Be³⁺ at 1.5 bohr from a dielectric, m = 1: a lower bound from the local energy, built term by term

An electron is kept in z > 0 by a hard wall, and is at distance b from a nucleus B of charge 4, fixed on the z axis at z = 1.5. Its distance from B's mirror image A is a. The medium behind the wall gives each charge an image of −0.2 times that charge. E is the lowest level with angular momentum 1 about the z axis. In atomic units, without the constant Coulomb energy between A and B,
  H = −∇²/2 + V, with V = 4/(5a) − 4/b − 1/(20z).
A large variational calculation gives E ≈ −1.73862 (computed), and the continuum for this symmetry starts at −0.00125. The task is to prove a lower bound without a basis set.

The configurations are 0 ≤ a − b ≤ 3 ≤ a + b. Let c = (a² + b² − 9)/(2ab), the cosine of the angle between the directions to A and B. Also z = (a² − b²)/6. The lowest state is unique and has no nodes beyond those that its symmetry forces, so it is χ times a function of a and b, where χ = x + iy. As ∇²χ = 0, ∇²(χf) = χΔf, where Δf = ∇²f + 2∇χ·∇f/χ. Then
  |∇a|² = 1, |∇b|² = 1, ∇a·∇b = c, Δa = 4/a, Δb = 4/b.

The local energy of φ = χ exp(−S) is
  W = Hφ/φ = V + ΔS/2 − |∇S|²/2.
For any state ψ of this form, integration by parts gives ⟨ψ|H − W|ψ⟩ = ∫|∇ψ − ψ∇φ/φ|²/2 ≥ 0, so E ≥ inf W (Barta's inequality). Here S must be finite inside the region. It may have cusps, but no kink across a surface, which would add a delta function to W. W is concave in the coefficients of S, so optimizing them is a convex problem with one constraint for each configuration, and only a few constraints are active. Adding a multiple of f to S changes W at the rate Δf/2 − ∇S·∇f. It can raise the best bound by at most its coefficient times the sum of these rates, weighted by the active constraints' Lagrange multipliers. Limits are for ε → 0⁺. Where W diverges, the constraint is that its leading coefficient is not negative, and the rates are those of that coefficient. The rates use the printed coefficients. Multipliers and optimized values are only computed. The multipliers add up to 1, apart from those where W diverges, and negligible ones are left out. “Proved” means that W ≥ the bound, with its denominators cleared, was verified rigorously for all configurations by Bernstein subdivision. Proved bounds are rounded down, and the gaps and their percentages come from the bounds and E as printed.

Start with S = αb + βa + γ ln(a² − b²), for which
  W = 2(5β + 2)/(5a) + 2(α − 2)/b − 1/(20z) − 2γa²/(a² − b²)² − 2γb²/(a² − b²)² + 4γabc/(a² − b²)² − (β + 2γa/(a² − b²))²/2 − (α − 2γb/(a² − b²))²/2 − c(α − 2γb/(a² − b²))(β + 2γa/(a² − b²)).
With γ = −0.03, β = −0.054 and α = 2, E ≥ −1.947 is proved, which leaves a gap of 0.21 to the computed E.
At the optimum, the active constraints are:
  (1) a = 1/ε + 1.5 + 0.965ε, b = 1/ε + 1.5 − 0.965ε (far away): W → −α²/2 − αβ − β²/2 − 45000γ²/37249 − 45000γ/37249 − 15/193, multiplier 0.62
  (2) a = 1.84, b = 1.16 (between A and B): multiplier 0.27
  (3) a = 2.855, b = 0.145 (between A and B): multiplier 0.11
Constraint (2) lies on a = 1.5 + 0.5ℓ, b = 1.5 − 0.5ℓ for some ℓ, where
  W = −γ(3 + ℓ)²/(18ℓ²) − γ(9 − ℓ²)/(9ℓ²) − γ(3 − ℓ)²/(18ℓ²) − 1/(10ℓ) + 4(5β + 2)/(5(3 + ℓ)) + 4(α − 2)/(3 − ℓ) − (γ(3 + ℓ)/(3ℓ) + γ(3 − ℓ)/(3ℓ) − α + β)²/2.

Each new term comes from a scan of simple ones, with constants sized from the variational wave function. Every candidate in turn is added, with all the coefficients roughly optimized, and one is picked by how much of the gap it closes, with a penalty for a long Δf. The other candidates shown are sampled afterwards, favouring those that gain, but leaving out any that beat it or nearly tie. Pairs of the candidates shown are tried too, though some may be skipped. A pair is kept only if it looks clearly better than those tried that include the term picked and have no tiny coefficient. The search also tries dropping a term that it added earlier, or changing any constant in it. These tries are reported only when they are adopted.

Round 1. About 60 candidates are tried for a term δf, including these:
  f = b/(3 + a), Δf = 4/(b(3 + a)) − 4b/(a(3 + a)²) − 2c/(3 + a)² + 2b/(3 + a)³.
  f = a² − b², Δf = 0.
  f = (a − b)⁵, Δf = 20(a − b)⁴/a − 20(a − b)⁴/b + 40(1 − c)(a − b)³.
  f = 1/a, Δf = −2/a³.
  f = ab/(10 + a + b), Δf = 4a/(b(10 + a + b)) + 4b/(a(10 + a + b)) + 2c/(10 + a + b) − 2a(3 + c)/(10 + a + b)² − 2b(3 + c)/(10 + a + b)² + 4ab(1 + c)/(10 + a + b)³.
  f = ln(2 + a + b), Δf = 4/(a(2 + a + b)) + 4/(b(2 + a + b)) − 2(1 + c)/(2 + a + b)².
  f = b²/(0.5 + b²), Δf = 4(5 + 2b²)/(1 + 2b²)³.
With all the coefficients optimized again:
  f | rates at (1), (2), (3) | weighted sum | best δ | bound
  b/(3 + a) | 0, −0.19, 2.0 | 0.17 | 0.88 | −1.818
  a² − b² | 0.28, 13, 12 | 5.0 | 0.0046 | −1.917
  (a − b)⁵ | 0, 16, −1600 | −170 | no gain (meaning under about 1% of what is left to gain)
  1/a | 0, −0.79, −0.30 | −0.25 | −0.71 | −1.847
  ab/(10 + a + b) | −0.97, 0.12, 2.5 | −0.29 | −0.37 | −1.851
  ln(2 + a + b) | 0, 0.56, 2.9 | 0.47 | 0.47 | −1.795
  b²/(0.5 + b²) | 0, −0.42, 7.8 | 0.74 | no gain
Keep ln(2 + a + b), so that S = αb + βa + γ ln(a² − b²) + δ ln(2 + a + b).
With δ = 0.5, γ = −0.08, β = −0.06 and α = 1.903, E ≥ −1.797 is proved, which leaves a gap of 0.058.
At the optimum, the active constraints are:
  (1) a = 2.84, b = 2.14: multiplier 0.87
  (2) a = 3.21, b = 0.21 (on the axis): multiplier 0.13
Constraint (2) lies on a = 3 + b, where
  W = 2(α − 2)/b − 1/(10(3 + 2b)) + 2(5β + 2)/(5(3 + b)) + 2δ/((3 + b)(5 + 2b)) + 2δ/(b(5 + 2b)) − 2δ/(5 + 2b)² − 2γ(3 + b)²/(9 + 6b)² + 4γb(3 + b)/(9 + 6b)² − 2γb²/(9 + 6b)² − (α + β + 2δ/(5 + 2b) + 2γ(3 + b)/(9 + 6b) − 2γb/(9 + 6b))²/2.

Round 2. About 55 candidates are tried for a term ηf, including these:
  f = (a − b)³, Δf = −12a²/b + 48a + 12b²/a − 48b − 12ac + 12bc.
  f = ln(20 + (a − b)²), Δf = 8(a − b)/(a(20 + (a − b)²)) − 8(a − b)/(b(20 + (a − b)²)) + 4(1 − c)/(20 + (a − b)²) + 8(a − b)²(c − 1)/(20 + (a − b)²)².
  f = ln(a² + b²), Δf = 12(3 + a² + b²)/(a² + b²)².
  f = b/(1 + a), Δf = 4/(b(1 + a)) − 4b/(a(1 + a)²) − 2c/(1 + a)² + 2b/(1 + a)³.
  f = (a − b)², Δf = 20 − 8a/b − 8b/a − 4c.
  f = b/(3 + a).
With all the coefficients optimized again:
  f | rates at (1), (2) | weighted sum | best η | bound
  (a − b)³ | 4.9, −240 | −27 | −0.0038 | −1.773
  ln(20 + (a − b)²) | 0.15, −1.8 | −0.10 | −2.4 | −1.754
  ln(a² + b²) | −0.33, −0.56 | −0.36 | −0.029 | −1.788
  b/(1 + a) | −0.299, 1.75 | −0.033 | −0.42 | −1.789
  (a − b)² | 3.2, −53 | −4.1 | −0.036 | −1.766
  b/(3 + a) | −0.20, 1.2 | −0.018 | −1.6 | −1.785
Keep ln(20 + (a − b)²), so that S = αb + βa + γ ln(a² − b²) + δ ln(2 + a + b) + η ln(20 + (a − b)²).
With η = −2.4, δ = 2.3, γ = −0.877, β = 0.57 and α = 1.044, E ≥ −1.7547 is proved, which leaves a gap of 0.016.
At the optimum, the active constraints are:
  (1) a = 3.29, b = 1.33: multiplier 0.91
  (2) a = 2.9, b = 2.3: multiplier 0.07
  (3) a = 2.55, b = 0.45 (between A and B): multiplier 0.02
  (4) a = 3 + ε, b = ε (at B): εW → 2α + 2δ/5 − 12η/29 − 4, multiplier 0.25

Round 3. Try other constants in the term ln(2 + a + b), written as ln(k + a + b):
  k = 0.3: −1.7481
  k = 1: −1.7504
  k = 5: −1.7614
  k = 10: −1.7668
Keep k = 0.3, so that S = αb + βa + γ ln(a² − b²) + δ ln(0.3 + a + b) + η ln(20 + (a − b)²).
With η = −2.3, δ = 1.1, γ = −0.847, β = 0.66 and α = 1.191, E ≥ −1.7483 is proved, which leaves a gap of 0.0097.
At the optimum, the active constraints are:
  (1) a = 3.06, b = 1: multiplier 0.74
  (2) a = 4.49, b = 3.95: multiplier 0.19
  (3) a = 3.32, b = 0.32 (on the axis): multiplier 0.07
  (4) a = 3 + ε, b = ε (at B): εW → 2α + 20δ/33 − 12η/29 − 4, multiplier 0.02

Round 4. About 45 candidates are tried for a term ζf, including these:
  f = ln(3.3 − a + b), Δf = −4/(a(3.3 − a + b)) + 4/(b(3.3 − a + b)) + 2(c − 1)/(3.3 − a + b)².
  f = ln(3 + a² − b²), Δf = −36/(3 + a² − b²)².
  f = b/a, Δf = 4/(ab) − 2b/a³ − 2c/a².
  f = ab, Δf = 4a/b + 4b/a + 2c. It makes ε²W → −2ζ² at a = 1/ε + 3, b = 1/ε, so ζ = 0.
With all the coefficients optimized again:
  f | rates at (1), (2), (3), (4) | weighted sum | best ζ | bound
  ln(3.3 − a + b) | −0.76, −0.36, 19, 6.7 | 0.83 | 0.0014 | −1.7475
  ln(3 + a² − b²) | 0.024, 0.52, −0.93, 0 | 0.051 | 0.062 | −1.7451
  b/a | −0.026, −0.21, 1.3, 0.67 | 0.045 | 0.075 | −1.7458
Keep ln(3 + a² − b²), so that S = αb + βa + γ ln(a² − b²) + δ ln(0.3 + a + b) + η ln(20 + (a − b)²) + ζ ln(3 + a² − b²).
With ζ = 0.06, η = −2.3, δ = 1.11, γ = −0.8984, β = 0.6595 and α = 1.1895, E ≥ −1.7454 is proved, which leaves a gap of 0.0068.

So far, S = 1.1895b + 0.6595a − 0.8984 ln(a² − b²) + 1.11 ln(0.3 + a + b) − 2.3 ln(20 + (a − b)²) + 0.06 ln(3 + a² − b²)
gives E ≥ −1.7454. The gap is 3.3% of the first one, and 0.39% of the binding energy. Optimized, all the terms give −1.7451, and leaving out one that was added earlier would give:
  without ln(0.3 + a + b): −1.810
  without ln(20 + (a − b)²): −1.781

The search went further. Those steps are left out, as each gained little or was not proved, but they did lead to a better bound. The best one proved is E ≥ −1.7443, which leaves a gap of 0.0057, and comes from
  S = 1.2116b + 0.6406a − 0.885 ln(a² − b²) + 1.086 ln(0.3 + a + b) − 2.2 ln(20 + (a − b)²) + 0.063 ln(3 + a² − b²) + 0.002 ln(3.3 − a + b).